Effective mass along ∇x from the ground state's density, in a rectangular lattice with plane group p2gg

In the infinite continuum, H = −∇² + (∇²√ρ)/√ρ has ground state √ρ, where

ρ = 1 − 0.8 C₁ − 0.6 C₂
C₁ = cos x cos y
C₂ = sin 2x sin y

The coordinates are the phases of the reciprocal basis vectors, in which ∇² = ∂x² + 0.75∂y². For small k along ∇x the lowest band is φ|k|². Bound φ = m/m*, which is also a mean-field condensate's superfluid fraction at this density.

Bounds are rounded outwards (lower ones down, upper ones up). Percentages come from the printed numbers.

For periodic u, the state √ρ exp(iκ(x + u)) has energy κ²J, where J = ⟨ρ|∇(x + u)|²⟩ is a mean over the cell. The best u is exact to order κ², so φ = min J. Subdividing the cell proves 0.13 ≤ ρ ≤ 1.87, so φ ≥ 0.13. By Cauchy–Schwarz, any conserved current also gives a lower bound. A uniform one gives φ ≥ 1/⟨1/ρ⟩ ≥ 0.64, and straight streamlines (Leggett) the mean of each line's harmonic mean, φ ≥ 0.65. At fixed x, ρ averages to 1, so no u(x) improves on φ ≤ 1.

Any u has a residual r = ∇·ρ∇(x + u), and correcting it would lower J by exactly ⟨r (−∇·ρ∇)⁻¹ r⟩. Replacing ρ there by its extremes puts the minimum between J − R/0.13 and J − R/1.87, where R = ⟨r (−∇²)⁻¹ r⟩. These eight waves are needed, with −∇²f = tf:

wave | t | mean square
f₁ = sin x cos y | 1.75 | 1/4
f₂ = cos 2x sin y | 4.75 | 1/4
f₃ = sin 2x | 4 | 1/2
f₄ = cos x sin 2y | 4 | 1/4
f₅ = sin 2x cos 2y | 7 | 1/4
f₆ = cos 3x sin 2y | 12 | 1/4
f₇ = sin 4x | 16 | 1/2
f₈ = sin 4x cos 2y | 19 | 1/4

∇x·∇C₁ = −f₁ and ∇x·∇C₂ = 2 f₂. So u = 0 has r = 0.8 f₁ − 1.2 f₂ and R = 0.8²×(1/4)/1.75 + 1.2²×(1/4)/4.75 ≈ 0.1672, giving −0.29 ≤ φ ≤ 0.92, which gains nothing from below. Next vary u in f₁ and f₂.

−∇·(C₁∇f₁) = (1/2) f₃ + (7/8) f₅
−∇·(C₂∇f₁) = (1/8) f₄ − (9/8) f₆
−∇·(C₁∇f₂) = (7/8) f₄ + (15/8) f₆
−∇·(C₂∇f₂) = 2 f₇ − (19/8) f₈

With coefficients c₁ and c₂, J = 1 − 0.4 c₁ + 0.6 c₂ + 0.4375 c₁² + 1.1875 c₂². Near its minimum, u = 0.46 f₁ − 0.25 f₂ has J ≈ 0.833 and
r = −0.005 f₁ − 0.0125 f₂ + 0.184 f₃ − 0.1405 f₄ + 0.322 f₅ − 0.6855 f₆ − 0.3 f₇ + 0.35625 f₈.
Then R ≈ 0.0235 (its largest parts being 42% from f₆, 18% from f₃ and 16% from f₅), so 0.65 ≤ φ ≤ 0.83. The best u has the symmetry of ∇x·∇ρ, and all such waves up to a cutoff give:

symmetrized waves in u | J ≤ | φ ≥ | φ ≤ | width/(1 − φ) | time
5 with t ≤ 4.75 | 0.83 | 0.67 | 0.82 | 73% | 0.5 ms
11 with t ≤ 12 | 0.810 | 0.745 | 0.805 | 29% | 0.4 ms
27 with t ≤ 28 | 0.799 | 0.782 | 0.798 | 7.8% | 0.5 ms
61 with t ≤ 64.75 | 0.7953 | 0.7934 | 0.7952 | 0.88% | 0.6 ms
136 with t ≤ 148 | 0.794828 | 0.794754 | 0.794823 | 0.034% | 1 ms
300 with t ≤ 331 | 0.79480985 | 0.79480884 | 0.79480978 | 0.00046% | 3 ms

So 1.2581626 ≤ m*/m ≤ 1.2581642. Second order in ρ − 1 gives 1 − 0.1672, which is provably too high, by about 19% of 1 − φ. Along ∇y, φ lies in [0.893, 0.894], so that direction is lighter.

Changing the modulation gives:

ρ | second order | certified φ
1 − 0.4 C₁ − 0.3 C₂ | 0.958 | [0.956, 0.957]
1 − 0.6 C₂ | 0.924 | [0.918, 0.919]
1 − 0.8 C₁ | 0.909 | [0.898, 0.899]